29 electrons in a three-dimensional parabolic dot

N = 29 electrons have H = Σ½(pᵢ² + rᵢ²) + ΣV(rᵢⱼ) on ℝ³, in oscillator units, with V = 1/r for each of 406 pair distances r. This is Hooke's atom with ω = 1 in atomic units. E is the ground-state energy.

Bounds are rounded outwards (lower ones down, upper ones up), and the constants in the tangent bound in the safe direction. Gaps come from the printed numbers.

Filling shells gives 2 × 1.5 + 6 × 2.5 + 12 × 3.5 + 9 × 4.5 = 100.5 for V = 0, of which 99 is internal. Keeping fractions x of the internal kinetic energy and y of the trap leaves 99√(xy).

Tangent: convexity in r² gives 1/r ≥ 3/(2 × 3.5) − r²/(2 × 3.5³). Over 406 pairs that uses 29 × 1/3.5³ ≤ 0.67639 of the trap, so E ≥ 1.5 + 99√0.32361 + 609/3.5, at least 231.81.

Pairs: give them 0.2 of the kinetic energy and 0.75 of the trap, as 0.4p²/29 + 0.75r²/58 + 1/r each. Its levels are certified to be at least 0.4669 if even and 0.4694 if odd, and the Young diagram [2¹⁴,1] allows the most even pairs, (406 − 182)/2 = 112. So E ≥ 1.5 + 99√(0.8 × 0.25) + 112 × 0.4669 + 294 × 0.4694 ≥ 236.07. Giving them everything, as Hall and Post do, yields 228.96.

Onsager: centre a countercharge 29 on the centre of mass, ρ = 0, filling a ball of radius 3.45. Its potential is at least 43.5(1 − ρ²/35.7075)/3.45, and its self-energy is 504.6/3.45. Spreading each electron in a ball of radius 3.45/∛29 costs at most 0.9∛29/3.45. As field energy is positive, ΣV + 0.70622 × ½Σρᵢ² ≥ 1 × (219.391 − 23.243) up to rounding, so E ≥ 1.5 + 99√0.29378 + 196.148, at least 251.30.

From above, average the C(20, 9) determinants of least quanta at internal frequency Ω. By relative quanta q, with 1/r in units of √(Ω/2π):
q | pairs | ⟨1/r⟩ | product
0 | 21395/608 | 2 | 70.378
1 | 94653/608 | 4/3 | 207.572
2 | 15729/304 | 7/6 | 60.363
3 | 34875/304 | 1 | 114.720
4 | 13275/608 | 11/12 | 20.014
5 | 15309/608 | 5/6 | 20.983
6 | 63/38 | 25/32 | 1.295
The sum is 495.325, so the energy is 1.5 + 49.5(Ω + 1/Ω) + 197.606√Ω, and Ω = 0.51 gives E ≤ 264.93.

Relative to the shift 264.93 − 100.5, the gaps are 20% for the tangent, 18% for pairs and 8.3% for Onsager, so 251.30 ≤ E ≤ 264.93.

For other N:
N | free | tangent point | tangent bound | radius | Onsager | Ω | upper
14 | 39 | 2.95 | 73.05 | 2.9 | 76.33 | 0.61 | 81.81
28 | 96 | 3.5 | 219.16 | 3.4 | 237.20 | 0.52 | 250.26
30 | 105 | 3.55 | 244.70 | 3.45 | 265.68 | 0.51 | 279.88
58 | 249 | 4.25 | 707.28 | 4.15 | 789.81 | 0.43 | 821.06